Freezing one spin at a time: a lower bound for the dication of benzocyclobutadiene in the Hubbard model

The neutral parent is C₈H₆, with the SMILES C1=Cc2ccccc21. Its eight carbons, numbered in that order, have one π orbital each, and the nine bonds are 1–2–…–8, 1–8 and 3–8. The Hamiltonian is H = −t Σ hᵢⱼ + U Σ nᵢ↑nᵢ↓, where hᵢⱼ = Σσ (c†ᵢσ cⱼσ + h.c.) hops along a bond. Here t = 1 and U = 2, so energies are in units of t.

We bound E₀, the lowest energy of this finite lattice model with six π electrons, from below using only 8×8 matrices.

Bounds are rounded outwards (lower ones down, upper ones up), unless marked “about”. Gaps and percentages come from the printed numbers.

The Hückel levels are ±2.356, ±1.477, ±1.095 and ±0.262, so six free electrons close a shell below a gap of 0.833. Minimizing the one-body part and the interaction separately gives about −9.86. From above, the best determinant found gives −7.552 and a Lanczos vector of spin 0 over 3136 determinants gives E₀ ≤ −7.969, a correlation energy of 0.417.

Every multiplet has a state with three electrons of each spin. Write H = H↑ + H↓, where H↑ has the up spins' one-body terms and half of the interaction. The down electrons don't move in H↑ (a Falicov–Kimball model), so its minimum is found by freezing them on three atoms, raising those by 1, and filling the lowest three levels. H↓ has the same minimum. There are 56 patterns, in 28 symmetry classes, and all were bounded in interval arithmetic in <0.01 s. These are the lowest eight and the highest two. A bond is cut if just one of its ends holds a frozen electron.

frozen on | equivalent patterns | bonds cut | moving electrons there | energy ≥
{1, 2, 5} | 2 | 4 | 0.56 | −4.1880
{1, 2, 4} | 2 | 4 | 0.54 | −4.1852
{1, 2, 3} | 2 | 3 | 0.60 | −4.1844
{1, 3, 6} | 2 | 7 | 0.66 | −4.0939
{1, 3, 8} | 2 | 4 | 0.69 | −4.0822
{2, 3, 5} | 2 | 5 | 0.66 | −4.0789
{1, 3, 4} | 2 | 5 | 0.65 | −4.0704
{1, 4, 6} | 2 | 6 | 0.64 | −4.0700
{3, 4, 5} | 2 | 3 | 0.84 | −3.8678
{4, 5, 7} | 2 | 4 | 0.83 | −3.8466

With {1, 2, 5} frozen, the filled levels are −2.137, −1.148 and −0.903, and the next is 0.339. Before rounding, the filled levels add up to the table's first energy, so E₀ ≥ 2×(−4.1880) = −8.3760. That closes 78% of the distance from −9.86 to the upper bound and leaves 98% of the correlation energy.

Nothing yet makes the frozen and the moving electrons share one density, as the two spins do at Sᶻ = 0 in any multiplet. Adding Σ wᵢ(nᵢ↑ − nᵢ↓) to H↑ and subtracting it from H↓ leaves H unchanged, and keeps the halves mirror images. A moving electron now pays wᵢ and a frozen one −wᵢ. The table gives mean densities per spin and atom for the pattern above, each rounded on its own, and tuned values of w, with w₁ = 0.

equivalent atoms | frozen | moving | trial state | w
1, 2 | 1 | 0.14 | 0.31 | 0
3, 8 | 0 | 0.46 | 0.37 | 0.07
4, 7 | 0 | 0.50 | 0.43 | 0.1
5, 6 | 1/2 | 0.39 | 0.40 | 0.09

lowest patterns now | bonds cut | filled levels' sum ≥ | Σw over the pattern | energy ≥
{1, 2, 4} | 4 | −3.9514 | 0.1 | −4.0514
{3, 4, 6} | 5 | −3.7892 | 0.26 | −4.0492
{3, 5, 6} | 5 | −3.7971 | 0.25 | −4.0471
{1, 4, 6} | 6 | −3.8544 | 0.19 | −4.0444
{3, 5, 8} | 6 | −3.8132 | 0.23 | −4.0432
{1, 2, 5} | 4 | −3.9529 | 0.09 | −4.0429

So E₀ ≥ 2×(−4.0514) = −8.1028, and the gap shrinks by 67%, to 32% of the correlation energy. For other U and electron numbers N the same steps give:

U | N | a lowest pattern at w = 0 | bonds cut | E₀ ≥ | with tuned w | E₀ ≤ (determinant)
−4 | 6 | {3, 5, 7} | 7 | −17.008 | −16.903 | −15.428
0.5 | 6 | {1, 2, 3} | 3 | −9.427 | −9.320 | −9.276
4 | 6 | {1, 2, 4} | 4 | −7.540 | −7.152 | −5.632
8 | 6 | {1, 2, 4} | 4 | −6.725 | −6.343 | −4.140
16 | 6 | {1, 2, 4} | 4 | −6.145 | −5.939 | −3.868
2 | 4 | {4, 7} | 4 | −7.178 | −7.021 | −6.653
2 | 8 | {1, 3, 5, 7} | 9 | −7.473 | −7.473 | −6.519